Relaxation rate of a kinetically constrained three-state chain

In equilibrium the sites of an infinite chain independently hold 0, 1 or 2, with probabilities 1/2, 1/4 and 1/4. Site i is redrawn at rate 1 in the surroundings 0·0, 0·1, 0·2, 1·0, 1·1, 1·2, 2·0, 2·1 (the dot is site i), and is frozen otherwise. Bound the generator's gap Δ.

All bounds are rounded outwards (lower ones down, upper ones up). The percentage width comes from the printed bounds.

Minus the generator is H = Σhᵢ, where hᵢ = g(1 − average over site i), and the rate g depends on the context, which is written with a dot for that site. A site with 1 on its right is always mobile, so that string can spread to free any site, and only constants are invariant.

On 2 free sites (in parentheses) between fixed ones, the slowest blocks of H are
0(00,01,02,10,11,12,20,21,22)2 (and 3 more with this spectrum): [[4,−1,−1,−1,0,0,−1,0,0], [−2,5,−1,0,−1,0,0,−1,0], [−2,−1,5,0,0,−1,0,0,−1], [−2,0,0,5,−1,−1,−1,0,0], [0,−2,0,−2,6,−1,0,−1,0], [0,0,−2,−2,−1,6,0,0,−1], [−2,0,0,−1,0,0,3,0,0], [0,−2,0,0,−1,0,0,3,0], [0,0,−2,0,0,−1,0,0,3]]/4, eigenvalues 0, 1/2 (×2), 1 (×2), 3/2 (×2), 2 (×2)
2(00,01,02,10,11,12,20,21)2: [[4,−1,−1,−1,0,0,−1,0], [−2,5,−1,0,−1,0,0,−1], [−2,−1,3,0,0,0,0,0], [−2,0,0,5,−1,−1,−1,0], [0,−2,0,−2,6,−1,0,−1], [0,0,0,−2,−1,3,0,0], [−2,0,0,−1,0,0,3,0], [0,−2,0,0,−1,0,0,3]]/4, eigenvalues 0, 1/2 (×2), 3/4, 5/4, 3/2 (×2), …

A short certificate, checked exactly, is M = 0.5{h₁,h₂} + 0.5{h₂,h₃} + {h₁,h₃} + ΣᵢΣ_P aᵢ(P) Pᵢ ≥ 0, where h = ΣP, with one projector P for each context:
context | a₁, a₂, a₃ | 1 − Σa
0·0, 0·1 | 0.2, 0.55, 0.13 | 0.12
0·2, 1·2, 2·0, 2·1 | 0.22, 0.45, 0.21 | 0.12
1·0, 1·1 | 0.15, 0.55, 0.18 | 0.12
The anticommutators have total weight 1 at each distance up to 2, as in H², and farther terms commute and have products ≥ 0. So the translates of M add up to at most H² − 0.12H, and Δ ≥ 0.12.

Upper bounds. A test function Σₓe^(ikx)uₓ gives Δ ≤ f/S, its Dirichlet form over its variance, per site. Below, [w] is 1 where the string w occurs and 0 elsewhere. For u = [222] at k = 0, f sums probability × rate × |change|² over one direction of each move that contributes: 0(2→0)22 1/128 × 1/2 × 1; 0(2→1)22 1/128 × 1/4 × 1; 1(2→0)22 1/256 × 1/2 × 1; 1(2→1)22 1/256 × 1/4 × 1; 22(2→0)0 1/128 × 1/2 × 1; 22(2→0)1 1/256 × 1/2 × 1; 22(2→1)0 1/128 × 1/4 × 1; 22(2→1)1 1/256 × 1/4 × 1. S is the Fourier sum of the covariances at all distances. The best few distinct bounds from each length of string, with k the best multiple of π/2 or π/3 for each u:
u | mean | covariance at distance 0, 1, … | k | S | f | Δ ≤
[0] | 1/2 | 1/4 | 0 | 1/4 | 15/64 | 15/16
[00] | 1/4 | 3/16, 1/16 | 0 | 5/16 | 3/8 | 6/5
[22] | 1/16 | 15/256, 3/256 | 0 | 21/256 | 9/128 | 6/7
[020] | 1/16 | 15/256, −1/256, 1/256 | π | 19/256 | 3/32 | 24/19
[222] | 1/64 | 63/4096, 15/4096, 3/4096 | 0 | 99/4096 | 9/512 | 8/11
Optimizing u on 1, 2, 3, 4, 5 sites (2, 6, 18, 54, 162 parameters, 0.2 s) gives Δ ≤ 15/16, 0.827, 0.627, 0.542, 0.492 at k = 0.

Lower bounds. Let εₘ be the least nonzero level of m consecutive terms with the worst fixed boundary. Terms more than 1 apart commute, so their products are ≥ 0, and ‖h‖ ≤ 1. Squaring the block and adding its translates, as Knabe did, then gives Δ ≥ (mεₘ − 1)/(m − 1). Gosset and Mozgunov's weights j(m + 1 − j) on the terms give (35/32)(ε₅ − 1/7) at m = 5. More flexibly, a semidefinite program makes Σᵢⱼhᵢhⱼ/(m − |i − j|) − γΣhᵢ/m + Y⊗1 − 1⊗Y ≥ 0 on the block, where Y acts on the excited states of m − 1 terms, within each class of strings that they connect. Over all translates Y cancels and only distant products are missing, so H² ≥ γH and Δ ≥ γ.
m | largest matrix | εₘ ≥ | that boundary | Knabe | Gosset–Mozgunov | unknowns in Y | γ | seconds
2 | 9 | 1/2 | 0…2 | none | none | 24 | 0.00797 | 0.04
3 | 27 | 0.3631 | 0…2 | 0.0446 | 0.0876 | 316 | 0.156 | 0.1
4 | 81 | 0.2990 | 0…2 | 0.0653 | 0.117 | 3133 | 0.176 | 8
5 | 243 | 0.2639 | 0…2 | 0.0798 | 0.132 | – | not run | 0.1

What mattered at m = 3. Each version of that inequality is limited by a worst block state (uncertified), whose products at distance 0, 1, … add up to about the best γ, in units of its energy. With Y = 0 it has 24.4, 51.2, 24.4% of its energy on successive terms (averaged over degenerate states), whereas Y forces equal shares.
version | % of its energy in the leading contexts | products by distance | γ
Y = 0 | 0·2: 29.8, 2·0: 29.8, 1·2: 17.7, 2·1: 17.7, the rest: 5.0 | 1.0000, −0.9593, 0.0204 | 0.0611
no products beyond distance 1 | 0·2: 31, 2·0: 31, 1·2: 16, 2·1: 16, the rest: 6 | 1.0000, −0.9181 | 0.0819
full | 0·2: 32, 2·0: 32, 1·2: 16, 2·1: 16, the rest: 5 (100% in all before rounding) | 1.000, −0.859, 0.015 | 0.156

So 0.176 ≤ Δ ≤ 0.492, a width of 64% of the upper bound.